Slowest relaxation of a stirred mixture of 3 species

N particles react by
2A ⇌ A + C, k = 2 forward, 3 back
A + B ⇌ 2C, k = 4 forward, 3 back
A + C ⇌ B + C, k = 2 forward, 6 back
2B ⇌ B + C, k = 2 forward, 1 back
2B ⇌ 2C, k = 4 forward, 1 back
at rates k·nn′/N, or k·n(n − 1)/N for like reactants. Bound the master equation's least nonzero decay rate Δ, over all compositions, as N → ∞.

All bounds are rounded outwards (lower ones down, upper ones up). The percentage width comes from the printed bounds.

Write dp/dt = −Hp/N. Detailed balance holds at A:B:C = 3:1:2, so H is similar to a sum of positive terms hᵢⱼ, one for each pair of particles. Two particles: H = [[4,0,−3,0,0,0], [0,4,0,0,0,−6], [−4,0,5,0,−6,0], [0,0,0,12,−1,−2], [0,0,−2,−4,7,0], [0,−4,0,−8,0,8]] on AA,AB,AC,BB,BC,CC. So a pair term has norm at most 15.506.

Upper bounds. The fractions obey a′ = −2a² − 4ab + ac + 6bc + 3c², b′ = −4ab + 2ac − 10b² − 5bc + 5c², c′ = 2a² + 8ab − 3ac + 10b² − bc − 8c². Near an equilibrium, linear observables are eigenfunctions up to an error of order 1/√N, so each nonzero eigenvalue x of the linearized dynamics is at least Δ. Its matrix is minus the Jacobian. For example, by composition A:B:C,
3:1:2 has [[14,0,−21], [0,42,−21], [−14,−42,42]]/6, x(3x² − 49x + 147) = 0, so Δ ≤ (49 − 7√13)/6 ≤ 3.9602.

Lower bounds. H² sums products of pair terms that coincide (≥ 0), share one particle (T) or are disjoint (R ≥ 0). If T + tR ≥ κH for n particles and some fixed t, averaging over the n-subsets of N particles gives T + tR(n − 3)/(N − 3) ≥ κH(N − 2)/(n − 2). For large N the left side is at most H², so Δ ≥ κ/(n − 2). For n = 3, κ is the least generalized eigenvalue away from the zero mode. On the class of connected states on which H acts:
AAA,AAB,AAC,ABB,ABC,ACC,BBB,BBC,BCC,CCC: H = [[12,0,−6,0,0,0,0,0,0,0], [0,12,0,0,−3,−6,0,0,0,0], [−12,0,14,0,−6,−6,0,0,0,0], [0,0,0,20,−1,−2,0,0,−6,0], [0,−4,−4,−4,16,0,0,−12,0,−18], [0,−8,−4,−8,0,18,0,0,−12,0], [0,0,0,0,0,0,36,−2,−2,0], [0,0,0,0,−2,0,−12,26,−2,−6], [0,0,0,−8,0,−4,−24,−4,22,0], [0,0,0,0,−4,0,0,−8,0,24]], T = [[132,0,−102,0,18,36,0,0,0,0], [0,96,36,12,−57,−108,0,0,72,54], [−204,72,190,48,−108,−138,0,72,36,108], [0,4,8,224,−17,−12,0,36,−156,18], [24,−76,−72,−68,238,48,72,−264,48,−432], [48,−144,−92,−48,48,258,288,24,−288,0], [0,0,0,0,2,8,876,−78,−72,12], [0,0,8,24,−44,4,−468,486,−42,−144], [0,32,8,−208,16,−96,−864,−84,402,0], [0,16,16,16,−96,0,96,−192,0,384]], κ = −0.1189
That proves nothing.

Lower bounds on Δ as n grows. Knabe's version uses only the n-particle gap ε and the pair term's norm, and the other columns are κ/(n − 2):
n | largest matrix | gap ε of H ≥ | Knabe (ε − 15.506)/(n − 2) | t = 0 | t = 1 | t = 100 | seconds
3 | 10 | 6.053 | none | fails (≈ −0.12) | fails (≈ −0.12) | fails (≈ −0.12) | 0.01
4 | 15 | 10.63 | none | 0.938 | 2.45 | 3.921 | 0.02
5 | 21 | 14.77 | none | 2.19 | 3.08 | 3.944 | 0.02
7 | 36 | 22.82 | 1.4628 | 2.73 | 3.47 | 3.9523 | 0.03
10 | 66 | 34.77 | 2.408 | 3.02 | 3.67 | 3.9557 | 0.04
15 | 136 | 54.62 | 3.00 | 3.22 | 3.78 | 3.9576 | 0.1
25 | 351 | 94.25 | 3.42 | 3.35 | 3.863 | 3.9587 | 0.7

So 3.9587 ≤ Δ ≤ 3.9602, a width of 0.038% of the upper bound. A worst state (uncertified) at n = 25, t = 100 has mean composition 50:18:32%, against 50:17:33% for the best equilibrium above.